Relaxation rate of a birth–death process with inflow

A count n = 0, 1, 2, … rises by one at rate b(n) = 8 (inflow) and falls by one at rate d(n) = 0.1n(n − 1)(n − 2) + 0.5 min(n, 2) (three-body loss + service). Bound the generator's gap Δ, with no cut-off on n.

Bounds are rounded outwards (lower ones down, upper ones up), and the constant B in Hardy's inequality is rounded up. Percentages come from the printed bounds.

For any observable f, the differences f(n+1) − f(n) decay under a tridiagonal matrix whose row n is −d(n), a(n) = b(n) + d(n+1), −b(n+1). Constants drop out, so its lowest level is Δ. A positive trial vector with successive ratios v(n) gives Chen's Barta-type bound Δ ≥ inf κ(n), κ = a(n) − d(n)/v(n−1) − b(n+1)v(n).
With v = 1, κ = 0.3n² − 0.3n for n ≥ 2, and runs 0.5, 0.5, 0.6, 1.8, 3.6, 6, …. Its least value is at n = 0, so Δ ≥ 1/2.

From π(n+1)/π(n) = b(n)/d(n+1), the equilibrium π runs 0.00018, 0.0029, 0.0230, 0.1151, 0.2708, 0.3095, 0.1905, 0.0693, 0.0160, 0.0025, …, with median 5. Hardy's inequality gives Δ ≥ 1/(4B), where B is the largest product of a tail's probability and the resistance Σ1/(πb) between it and the median. From the unrounded π, the largest on each side are 0.141 × 1.55 for n ≤ 3 and 0.279 × 0.404 for n ≥ 6. So Δ ≥ 1/(4 × 0.219) ≥ 1.14.

To force κ ≥ x, take p(n) = b(n+1)v(n) from the pivots p(n) = a(n) − x − b(n)d(n)/p(n−1):
n | b | d | a | p at x = 3.87, rounded down | at 3.89, up
0 | 8 | 0 | 8.5 | 4.63 | 4.61
1 | 8 | 0.5 | 9 | 4.26 | 4.25
2 | 8 | 1 | 9.6 | 3.85 | 3.83
3 | 8 | 1.6 | 11.4 | 4.2 | 4.17
4 | 8 | 3.4 | 15 | 4.65 | 4.59
5 | 8 | 7 | 21 | 5.08 | 4.91
6 | 8 | 13 | 30 | 5.65 | 4.93
7 | 8 | 22 | 42.6 | 7.57 | 3.02
8 | 8 | 34.6 | 59.4 | 18.9 | −36.1
9 | 8 | 51.4 | 81 | – | –
As p(8) ≥ b(9), continue with v = 1. Then κ(9 + j) − 3.87 ≥ 0.3j² + 5.1j + 17.73 ≥ 0, so Δ ≥ 3.87. The pivot −36.1 shows that a finite block has a level at or below 3.89, so Δ ≤ 3.89.

The same two tests, with x optimized:
pivots kept | tail v | Δ ≥ | Δ ≤ | width over the best upper bound | seconds
2 | 1 | 0.499 | 6.74 | 161% | 0.04
3 | 1 | 0.588 | 5.62 | 130% | 0.05
5 | 1 | 2.71 | 4.45 | 45% | 0.04
6 | 1 | 3.54 | 4.12 | 15% | 0.03
8 | 1 | 3.8728 | 3.894 | 0.55% | 0.04
9 | 1 | 3.87985 | 3.8823 | 0.063% | 0.04
11 | 1 | 3.88060 | 3.88063 | <0.001% | 0.04

So 3.88060 ≤ Δ ≤ 3.88063, a width of under 0.001% of the upper bound. Hardy reaches 29% of that bound, and v = 1 reaches 13%. The test function n has ⟨b⟩/Var n ≈ 8.00/1.61, about 1.28 times that bound (uncertified).